At which order in the interaction does each density-matrix bound fail? Nitric acid (HNO₃), (8e, 8o)

The model geometry is planar Cs, with these bond lengths in Å: N–O1 1.38; N–O2 1.19; N–O3 1.20; O1–H 0.97. Angles: O2–N–O1 114°, O3–N–O1 116°, H–O1–N 104°. Dihedral: O2–N–O1–H 180°. H is the Coulomb Hamiltonian of 8 electrons in the 8 active orbitals of a ¹A′ CASSCF/cc-pVDZ solution, with 12 inner orbitals (10 a′, 2 a″) kept full. The orbitals listed are the canonical Hartree–Fock orbitals of this H. This finite model is defined by its integrals in double precision, and its lower bounds say nothing about the continuum.

Orbitals (Cs labels; main atomic weights):
1 (a′): σ(N–O2, N–O3); N 2s 29%, O2 2p 29%, O3 2p 24%
2 (a′): σ(N–O2, N–O3); N 2p 34%, O3 2p 27%, O2 2p 18%
3 (a′): σ(O1–H); O1 2p 52%, H 1s 23%
4 (a″): π(N–O2); O2 2p 71%, N 2p 21%
5 (a″): π*(N–O2, N–O3); N 2p 47%, O2 2p 27%
6 (a′): σ*(N–O, O–H); N 2s 25%, H 1s 18%, O2 2p 18%
7 (a′): σ*(O1–H); H 1s 42%, O1 2p 15%, N 2s 10%
8 (a′): σ*(N–O2, N–O3); N 2p 41%, O3 2p 19%, O2 2p 16%

The determinant Φ with occupations |22220000⟩ lies at −279.4680 hartree. E is H's lowest singlet eigenvalue, in millihartree (mEh) from there, and −E will be called the correlation energy. Now let F be Φ's Fock operator and H(λ) = F + λ(H − F), with integrals again in double precision. E(λ) is its lowest singlet eigenvalue minus ⟨Φ|H(λ)|Φ⟩. How do the lower bounds on E(λ)/λ² depend on λ?

Energy bounds are rounded outwards (lower ones down, upper ones up). The gaps and percentages that follow come from the printed numbers.

⟨H⟩ is linear in the one- and two-electron density matrices (the moments), so its minimum under conditions that every state obeys is a lower bound, here certified in interval arithmetic. The minimizing moments are called the optimum. With annihilators a, occupations n = a†a and their total N, ⟨B†B⟩ ≥ 0 for any linear combination B of monomials aa (D), a†a† (Q) or a†a (G). For aaa (T1) or a†aa (T2), the three-electron terms cancel in ⟨B†B + BB†⟩ ≥ 0. The moments are spin-invariant, and obey the sum rules ⟨X(N − 8)⟩ = ⟨XS_z⟩ = 0 for X = 1 or a†a.

The orbital energies are −1143, −969, −866, −589, 235, 708, 730, 962 mEh. As λ → 0, E/λ² tends to the MP2 energy. In it, moving electrons i,j → a,b gives −c(x² + y² − xy)/Δ, with the repulsion integrals x = (i,a|j,b) and y = (i,b|j,a), the rise Δ in orbital energies, and c = 1, 2 or 4 orderings of the indices. The largest terms are:
4,4 → 5,5: (4,5|4,5) = 181, so −181²/1648 = −19.9
1,4 → 5,6: (1,5|4,6) = −19 and (1,6|4,5) = −79, so −4×(19² + 79² − 19×79)/2675 = −7.6
1,2 → 6,8: (1,6|2,8) = 90 and (1,8|2,6) = 54, so −4×(90² + 54² − 90×54)/3782 = −6.5
2,4 → 5,6: (2,5|4,6) = 6 and (2,6|4,5) = 64, so −4×(6² + 64² − 6×64)/2501 = −6.0
2,4 → 5,8: (2,5|4,8) = −8 and (2,8|4,5) = −67, so −4×(8² + 67² − 8×67)/2755 = −5.8
3,3 → 7,7: (3,7|3,7) = 124, so −124²/3192 = −4.8
2,2 → 8,8: (2,8|2,8) = 123, so −123²/3862 = −3.9
From unrounded integrals, all terms add up to −96.71 (uncertified).

Bounds on E/λ², from above by the numerically exact full-CI state Ψ, with each gap as a share of that correlation energy. Pauli caps each spin orbital at one electron, and – was not solved.
λ | weight of Φ | upper | D+Pauli | DQ | DG | DQG | DQG+T1 | DQG+T1+T2
1/32 | 0.99996 | −97.281 | −94424 (96963%) | −415 (327%) | −101.99 (4.8%) | −99.75 (2.5%) | −97.570 (0.30%) | –
1/16 | 0.99985 | −97.858 | −47925 (48874%) | −413 (322%) | −102.61 (4.9%) | −100.36 (2.6%) | −98.148 (0.30%) | –
1/8 | 0.9994 | −99.0434 | −24649 (24787%) | −409 (313%) | −103.91 (4.9%) | −101.62 (2.6%) | −99.343 (0.30%) | −99.0443 (0.00091%)
1/4 | 0.9974 | −101.5507 | −12947 (12649%) | −402 (296%) | −106.68 (5.1%) | −104.33 (2.7%) | −101.903 (0.35%) | −101.5562 (0.0054%)
1/2 | 0.9885 | −107.2139 | −6961 (6393%) | −391 (265%) | −113.12 (5.5%) | −110.63 (3.2%) | −107.816 (0.56%) | −107.2526 (0.036%)
1 | 0.938 | −122.373 | −3778 (2987%) | −410 (235%) | −130.93 (7.0%) | −128.22 (4.8%) | −124.135 (1.4%) | −122.663 (0.24%)
2 | 0.414 | −192.414 | −2068 (975%) | −1355 (604%) | −206.13 (7.1%) | −203.37 (5.7%) | −195.68 (1.7%) | −193.344 (0.48%)
−1/2 | 0.9922 | −88.7950 | −10194 (11380%) | −574 (546%) | −93.22 (5.0%) | −91.31 (2.8%) | −89.368 (0.65%) | −88.8071 (0.014%)
−1 | 0.973 | −82.4892 | −6055 (7240%) | −1920 (2228%) | −87.26 (5.8%) | −85.57 (3.7%) | −83.677 (1.4%) | −82.5459 (0.069%)
seconds at λ = 1 | – | – | 0.1 | 0.1 | 0.2 | 0.2 | 0.6 | 4.8

If a gap in E goes as λᵖ, then doubling λ multiplies the gap in E/λ² by 2ᵖ⁻².
conditions | λ | p
D+Pauli | 1/32 to 1/16 | 2 + log₂(47827.142/94326.719) = 1.0
DQ | 1/32 to 1/16 | 2 + log₂(315.142/317.719) = 2.0
DG | 1/32 to 1/16 | 2 + log₂(4.752/4.709) = 2.0
DQG | 1/32 to 1/16 | 2 + log₂(2.502/2.469) = 2.0
DQG+T1 | 1/32 to 1/16 | 2 + log₂(0.290/0.289) = 2.0
DQG+T1+T2 | 1/4 to 1/2 | 2 + log₂(0.0387/0.0055) = 4.8
To judge by these couplings: D+Pauli fails already at first order; DQ, DG, DQG and DQG+T1 get the second-order (MP2) term wrong; DQG+T1+T2 has an error that falls much faster than λ².

An eigenvalue is the least value of a condition's mean square over B with coefficients of norm 1. These are uncertified, like the moments below (– if above −10⁻⁵).
λ | 1/8 | 1/4 | 1/2 | 1 | 2 | −1/2 | −1
G at the DQ optimum | −0.015 | −0.056 | −0.20 | −0.71 | −3.0 | −0.28 | −3.0
T1 at the DQG optimum | −0.00004 | −0.00018 | −0.00092 | −0.0052 | −0.038 | −0.00052 | −0.0018
T2 at the DQG optimum | −0.00006 | −0.00028 | −0.0017 | −0.010 | −0.061 | −0.00099 | −0.0036

At λ = 1/4, the DQ optimum violates G, for example on orbitals 5 [π*(N–O2, N–O3)], 6 [σ*(N–O, O–H)] and 8 [σ*(N–O2, N–O3)]. Take B₁ = a†₅↑a₈↑ and B₂ = a†₅↑a₆↑.
rounded mean of | Ψ | DQ
B₁†B₁ = (1−n₅↑)n₈↑ = n₈↑ − n₅↑n₈↑ | 0.0003 | −0.0003
B₂†B₂ = (1−n₅↑)n₆↑ = n₆↑ − n₅↑n₆↑ | 0.0004 | −0.0006
B₁†B₂ = (1 − n₅↑)a†₈↑a₆↑ | −0.0001 | 0.0022
The last column's −0.0006 for B₂ is already impossible, and the cross term makes it worse. For B = B₁ − B₂, ⟨B†B⟩ = −0.0003 − 0.0006 − 2×0.0022 = −0.0053, against 0.0009 in Ψ.

At λ = 1/4, the DQG optimum violates T1, for example on orbitals 1 [σ(N–O2, N–O3)], 4 [π(N–O2)] and 5 [π*(N–O2, N–O3)]. For B = a₅↑a₄↑a₁↑ (braces are anticommutators), {B†, B} = n₁↑n₄↑n₅↑ + (1−n₁↑)(1−n₄↑)(1−n₅↑) = 1 − n₁↑ − n₄↑ − n₅↑ + n₁↑n₄↑ + n₁↑n₅↑ + n₄↑n₅↑ has the rounded mean 0.00000 in Ψ, but −0.00006 in that optimum.

At λ = 1/4, the DQG optimum violates T2, for example on orbitals 1 [σ(N–O2, N–O3)], 4 [π(N–O2)], 5 [π*(N–O2, N–O3)] and 6 [σ*(N–O, O–H)]. Take B₁ = a†₅↓a₅↑a₁↑ and B₂ = a†₆↓a₅↑a₄↑.
rounded mean of | Ψ | DQG
{B₁†, B₁} = n₁↑n₅↑(1−n₅↓) + (1−n₁↑)(1−n₅↑)n₅↓ = n₅↓ + n₁↑n₅↑ − n₁↑n₅↓ − n₅↑n₅↓ | 0.000432 | 0.000354
{B₂†, B₂} = n₄↑n₅↑(1−n₆↓) + (1−n₄↑)(1−n₅↑)n₆↓ | 0.000025 | 0.000002
{B₁†, B₂} = −[n₅↑ + (1−n₅↑)]a†₁↑a†₆↓a₅↓a₄↑ = −a†₁↑a†₆↓a₅↓a₄↑ | −0.000057 | −0.000114
In the last column the cross term's size exceeds the Cauchy–Schwarz limit √(0.000354×0.000002) = 0.000027. For B = B₁ + 3B₂, ⟨B†B + BB†⟩ = 0.000354 + 9×0.000002 − 6×0.000114 = −0.000312, against 0.000315 in Ψ.

At λ = 2, the DQ optimum violates G, for example on orbitals 2 [σ(N–O2, N–O3)], 4 [π(N–O2)] and 7 [σ*(O1–H)]. Take B₁ = a†₄↑a₇↓ and B₂ = a†₄↑a₂↓.
rounded mean of | Ψ | DQ
B₁†B₁ = (1−n₄↑)n₇↓ = n₇↓ − n₄↑n₇↓ | 0.039 | −0.007
B₂†B₂ = n₂↓(1−n₄↑) = n₂↓ − n₂↓n₄↑ | 0.331 | −0.081
B₁†B₂ = (1 − n₄↑)a†₇↓a₂↓ | −0.003 | 0.534
The last column's −0.081 for B₂ is already impossible, and the cross term makes it worse. For B = B₁ − B₂, ⟨B†B⟩ = −0.007 − 0.081 − 2×0.534 = −1.156, against 0.376 in Ψ.

At λ = −1, the DG optimum violates Q, for example on orbitals 4 [π(N–O2)] and 5 [π*(N–O2, N–O3)]. Take B₁ = a†₅↑a†₅↓ and B₂ = a†₄↑a†₄↓.
rounded mean of | Ψ | DG
B₁†B₁ = (1−n₅↑)(1−n₅↓) = 1 − n₅↑ − n₅↓ + n₅↑n₅↓ | 0.9806 | 0.9806
B₂†B₂ = (1−n₄↑)(1−n₄↓) = 1 − n₄↑ − n₄↓ + n₄↑n₄↓ | 0.0083 | 0.0086
B₁†B₂ = a₅↓a₅↑a†₄↑a†₄↓ = a†₄↑a†₄↓a₅↓a₅↑ | 0.0894 | 0.0947
In the last column the cross term's size exceeds the Cauchy–Schwarz limit √(0.9806×0.0086) = 0.0918. For B = B₁ − 9B₂, ⟨B†B⟩ = 0.9806 + 81×0.0086 − 18×0.0947 = −0.0274, against 0.0437 in Ψ.

The DQ gap is 34 times the DG gap with repulsion (λ = 1), and 385 times it with attraction (λ = −1).